Exactly solvable pieces for the spin-1/2 Heisenberg model on a 3/8-depleted body-centred cubic lattice, J = (1, 1, 1, 1)

Spins 1/2 sit on an infinite body-centred cubic lattice with 3/8 of its sites removed. Its 3D cell has five sites (A1 to A4, B), and A2(1,0,−1) is A2 shifted by (1,0,−1) cells. Each cell's twelve bonds form four symmetry classes:
class 1, J₁ = 1: A1–A2, A1–A2(1,0,−1), A3–A4, A3–A4(−1,0,1) (making chains)
class 2, J₂ = 1: A1–A4, A2–A3 (making dimers)
class 3, J₃ = 1: A1–A3(0,1,0), A2–A4(−1,1,1) (making dimers)
class 4, J₄ = 1: A1–B, A2–B(−1,0,0), A3–B, A4–B(0,0,−1) (making four-arm stars)
H = Σ J Sᵢ·Sⱼ counts each bond once, with ħ = 1. Bound the ground-state energy per site, e.

Decimal bounds are rounded outwards (lower ones down, upper ones up). Gaps and percentages come from the printed numbers.

Let cₖ be the mean of ⟨S·S⟩ over class k. The classes have 4/5, 2/5, 2/5 and 4/5 bonds per site, so e = (4/5)c₁ + (2/5)c₂ + (2/5)c₃ + (4/5)c₄. An operator inequality on a small piece, averaged over its symmetry copies, constrains c₁, c₂, c₃ and c₄ in any state. Minimizing e under such constraints gives a lower bound. A piece's sites are numbered as listed, and a sum of spins shares its letter with its quantum number.

Single bonds allow −3/4 ≤ c₁, c₂, c₃, c₄ ≤ 1/4, so e ≥ −9/5, with the optimum c = (−3/4, −3/4, −3/4, −3/4).

Stars.
(a) On the four-arm star {B, A1, A3, A2(1,0,0), A4(0,0,1)}, K = S₂+S₃+S₄+S₅ and T = S₁+K give S₁·K = (1/2)T(T+1) − (1/2)K(K+1) − 3/8, with minimum −3/2 at (K, T) = (2, 3/2) (next −1 at (1, 1/2), then 0 at (0, 1/2)). Its four bonds of class 4 give 4c₄ ≥ −3/2, which the last optimum's −3 violates.
(b) On the five-arm star {A1, A2, A4, B, A3(0,1,0), A2(1,0,−1)}, K = S₂+…+S₆ and T = S₁+K give S₁·K = (1/2)T(T+1) − (1/2)K(K+1) − 3/8, with minimum −7/4 at (K, T) = (5/2, 2) (next −5/4 at (3/2, 1), then −3/4 at (1/2, 0)). Its bonds 1–2, 1–6 (class 1), 1–3 (class 2), 1–5 (class 3) and 1–4 (class 4) give 2c₁ + c₂ + c₃ + c₄ ≥ −7/4, which the last optimum's −15/4 violates.
By (a) and (b), e = (1/10)(4c₄) + (2/5)(2c₁ + c₂ + c₃ + c₄) ≥ −3/20 − 7/10 = −17/20, now at c = (−1/4, −5/8, −1/4, −3/8).

Complete multipartite pieces.
(c) On the square {A1, A3, A2, B} (opposite corners first), K = S₁+S₂, L = S₃+S₄ and T = K+L give K·L = (1/2)T(T+1) − (1/2)L(L+1) − (1/2)K(K+1), with minimum −2 at (K, L, T) = (1, 1, 0) (next −1 at (1, 1, 1)). Its bonds 1–3 (class 1), 2–3 (class 2) and 1–4, 2–4 (class 4) give c₁ + c₂ + 2c₄ ≥ −2, which the last optimum's −13/8 satisfies.
They gain nothing, as c = (−1/4, −5/8, −1/4, −3/8) still satisfies all 4 inequalities kept for these pieces. The others aren't listed here.

Trial states give upper bounds.
Put A2, A4 and B down and A1 and A3 up, reversing with each step along the first, second or third axis. Then 4 of 4, 2 of 2, 2 of 2 and 4 of 4 bonds are antiparallel, so c = (−1/4, −1/4, −1/4, −1/4) and e ≤ −3/5 = −0.6.
On each antiparallel bond, with i up and j down, now apply exp(−2iθ SˣᵢSʸⱼ), and write s = sin θ, u = cos θ. These gates commute, and a partner of spin S shortens a site's mean spin by u^(2S). Summing 2S over a site's partners gives m = 5 (A1, A2, A3, A4) and 4 (B). With g = uᵐ⁻¹, a gated bond's ⟨S·S⟩ is multiplied by gᵢgⱼ + s(gᵢ + gⱼ):
  c₁ = −(1/4)u⁸ − (1/2)su⁴
  c₂ = −(1/4)u⁸ − (1/2)su⁴
  c₃ = −(1/4)u⁸ − (1/2)su⁴
  c₄ = −(1/4)u⁷ − (1/4)su³ − (1/4)su⁴
At s = 0.22, c ≈ (−0.3046, −0.3046, −0.3046, −0.3110) and e ≤ −0.7361.

Each row keeps the pieces above it, except in the last column. Gaps run from the exact fractions above to the −0.7361 of the gated state, relative to its magnitude.
pieces added | inequalities kept for these pieces (the strongest for each left side) | e ≥ | gap | e ≥ from these and single bonds
single bonds | 8 | −1.8000 | 145% | −1.8000
stars | 20 | −0.8500 | 15% | −0.8500
complete multipartite pieces | 4 | −0.8500 | 15% | −1.2000
The last column also rests on:
  2c₁ + 2c₃ ≥ −2, from equal weights on the square {A1, A4(0,1,0), A3(0,1,0), A2(1,0,−1)} (opposite corners first)
  for complete multipartite pieces, e = (2/5)(c₁ + c₂ + 2c₄) + (1/5)(2c₁ + 2c₃) ≥ −4/5 − 2/5 = −6/5
Of the inequalities kept in all rows together, 20 aren't printed above, as no bound in the table needs them.

So −0.8500 ≤ e ≤ −0.7361. The gated state leaves slack 0.2560 in (a) and 0.2206 in (b). Multiplied by 1/10 and 2/5, that is 22.5% and 77.5% of the gap of 0.1139. With e ≤ −0.7361, single bonds and the lettered inequalities force c₁ ≤ 0.205; −0.375 ≤ c₄ ≤ −0.090.

Varying J₄ alone also uses:
  2c₁ + c₂ + c₃ ≥ −3/2, from equal weights on the four-arm star {A1, A2, A4, A3(0,1,0), A2(1,0,−1)}
The bound is then a broken line:
J₄ | optimal c | e ≥
0 to 1/2 | (−1/4, −3/4, −1/4, −1/4) | −3/5 − (1/5)J₄
1/2 to 2 | (−1/4, −5/8, −1/4, −3/8) | −11/20 − (3/10)J₄